Closed walks for free fermions on two fused pentagons

Each site has one fermion mode, and the number of particles is free. Enclose the lowest eigenvalue E₀ of
  (a) H = (−c₁†c₂ − c₁†c₅ − c₁†c₈ − c₂†c₃ − c₃†c₄ − c₄†c₅ − c₅†c₆ − c₆†c₇ − c₇†c₈ + h.c.)
  (b) H = (−c₁†c₂ − c₁†c₅ − c₁†c₈ + c₂†c₃ + c₃†c₄ − c₄†c₅ − c₅†c₆ + c₆†c₇ + c₇†c₈ + h.c.) + c₁†c₁ − c₂†c₂ − c₃†c₃ − c₄†c₄ + c₅†c₅ − c₆†c₆ − c₇†c₇ − c₈†c₈
  (c) H = (−c₁†c₂ − c₁†c₅ − c₁†c₈ − c₂†c₃ − c₃†c₄ − c₄†c₅ − c₅†c₆ − c₆†c₇ − c₇†c₈ + h.c.) + c₁†c₁ − c₂†c₂ + c₃†c₃ − c₄†c₄ + c₅†c₅ − c₆†c₆ + c₇†c₇ − c₈†c₈

Bounds, including intermediate ones, are rounded outwards (lower ones down, upper ones up). Percentages come from the rounded numbers as printed.

(a) Let T be the one-particle matrix. Filling its negative levels gives E₀ = (tr T − S)/2, with S = tr |T|. S is bounded through the traces of powers of T, which are sums over closed walks. Here tr T = 0. Applied to each site's unit vector, T, T² and T³ give
  site 1 (and 5, in another order): (0, −1, 0, 0, −1, 0, 0, −1), (3, 0, 1, 1, 0, 1, 1, 0), (0, −4, −1, −1, −5, −1, −1, −4)
  site 2 (and 4, 6, 8): (−1, 0, −1, 0, 0, 0, 0, 0), (0, 2, 0, 1, 1, 0, 0, 1), (−4, 0, −3, −1, −1, −1, −1, 0)
  site 3 (and 7): (0, −1, 0, −1, 0, 0, 0, 0), (1, 0, 2, 0, 1, 0, 0, 0), (−1, −3, 0, −3, −1, −1, 0, −1)
Their squared norms add up to tr T² = 2·3 + 4·2 + 2·2 = 18, tr T⁴ = 2·13 + 4·7 + 2·6 = 66 and tr T⁶ = 2·61 + 4·29 + 2·22 = 282. By Hölder's inequality, √((tr T²)³/tr T⁴) ≤ S ≤ √(n tr T²) for n sites. That is √(18³/66) ≤ S ≤ √(8·18), or 9.4001 ≤ S ≤ 12.

By the rows' sums of absolute values, every level has a size x between 0 and 3. Sum over the levels a polynomial that is nonnegative there, and whose only odd power is x:
  (2x − 3)²(3 − x)(x + 6) = −4x⁴ + 99x² − 243x + 162, so S ≤ (−4·66 + 99·18 + 162·8)/243 = 938/81 ≤ 11.5803
  (x² − 3x + 2)²(x² + 6x + 11) = x⁶ − 12x⁴ + 75x² − 108x + 44, so S ≤ (282 − 12·66 + 75·18 + 44·8)/108 = 298/27 ≤ 11.0371
  x(x − 2)²(3 − x)(7x² + 49x + 100) = −7x⁶ + 131x⁴ − 1012x² + 1200x, so S ≥ (7·282 − 131·66 + 1012·18)/1200 = 9.62
Finally, E₀ = −S/2.

Hence −5.5186 ≤ E₀ ≤ −4.81, a gap of 15% of the upper bound's depth below the spectrum's mean (at 0). Numerically (uncertified) E₀ ≈ −5.2278, so the upper bound has 59% of the slack.

(b) Here tr T = −4. Applied to each site's unit vector, T, T² and T³ give
  site 1 (and 5): (1, −1, 0, 0, −1, 0, 0, −1), (4, 0, −1, 1, −2, 1, −1, 0), (6, −5, 2, 0, −8, 0, 2, −5)
  site 2 (and 4, 6, 8): (−1, −1, 1, 0, 0, 0, 0, 0), (0, 3, −2, 1, 1, 0, 0, 1), (−5, −5, 6, −4, 0, −1, 1, −1)
  site 3 (and 7): (0, 1, −1, 1, 0, 0, 0, 0), (−1, −2, 3, −2, −1, 0, 0, 0), (2, 6, −7, 6, 2, 1, 0, 1)
So tr T² = 2·4 + 4·3 + 2·3 = 26, tr T⁴ = 2·24 + 4·16 + 2·19 = 150 and tr T⁶ = 2·158 + 4·105 + 2·131 = 998. By Hölder's inequality, √(26³/150) ≤ S ≤ √(8·26), or 10.8246 ≤ S ≤ 14.4223.

Now x ≤ 4:
  (2x − 3)²(4 − x)(x + 7) = −4x⁴ + 139x² − 363x + 252, so S ≤ (−4·150 + 139·26 + 252·8)/363 = 5030/363 ≤ 13.8568
  (2x² − 7x + 5)²(4x² + 28x + 59) = 16x⁶ − 272x⁴ + 2211x² − 3430x + 1475, so S ≤ (16·998 − 272·150 + 2211·26 + 1475·8)/3430 ≤ 12.9604
  x(2x − 5)²(4 − x)(36x² + 324x + 845) = −144x⁶ + 4504x⁴ − 56325x² + 84500x, so S ≥ (144·998 − 4504·150 + 56325·26)/84500 ≥ 11.0362
Finally, E₀ = (−4 − S)/2.

Hence −8.4802 ≤ E₀ ≤ −7.5181, a gap of 17% of the upper bound's depth below the spectrum's mean (at −2). Numerically E₀ ≈ −8.3187, so the upper bound has 83% of the slack.

(c) Here tr T = 0. Applied to each site's unit vector, T, T² and T³ give
  site 1 (and 5): (1, −1, 0, 0, −1, 0, 0, −1), (4, 0, 1, 1, −2, 1, 1, 0), (6, −5, 0, 0, −8, 0, 0, −5)
  site 2 (and 4, 6, 8): (−1, −1, −1, 0, 0, 0, 0, 0), (0, 3, 0, 1, 1, 0, 0, 1), (−5, −3, −4, −2, 0, −1, −1, −1)
  site 3 (and 7): (0, −1, 1, −1, 0, 0, 0, 0), (1, 0, 3, 0, 1, 0, 0, 0), (0, −4, 3, −4, 0, −1, 0, −1)
So tr T² = 2·4 + 4·3 + 2·3 = 26, tr T⁴ = 2·24 + 4·12 + 2·11 = 118 and tr T⁶ = 2·150 + 4·57 + 2·43 = 614. By Hölder's inequality, √(26³/118) ≤ S ≤ √(8·26), or 12.2044 ≤ S ≤ 14.4223.

Now x ≤ 4:
  (2x − 3)²(4 − x)(x + 7) = −4x⁴ + 139x² − 363x + 252, so S ≤ (−4·118 + 139·26 + 252·8)/363 = 5158/363 ≤ 14.2094
  (2x² − 7x + 5)²(4x² + 28x + 59) = 16x⁶ − 272x⁴ + 2211x² − 3430x + 1475, so S ≤ (16·614 − 272·118 + 2211·26 + 1475·8)/3430 ≤ 13.7068
  x(x − 2)²(4 − x)(x² + 8x + 18) = −x⁶ + 26x⁴ − 232x² + 288x, so S ≥ (614 − 26·118 + 232·26)/288 = 1789/144 ≥ 12.4236
Finally, E₀ = −S/2.

Hence −6.8534 ≤ E₀ ≤ −6.2118, a gap of 10% of the upper bound's depth below the spectrum's mean (at 0). Numerically E₀ ≈ −6.7078, so the upper bound has 77% of the slack.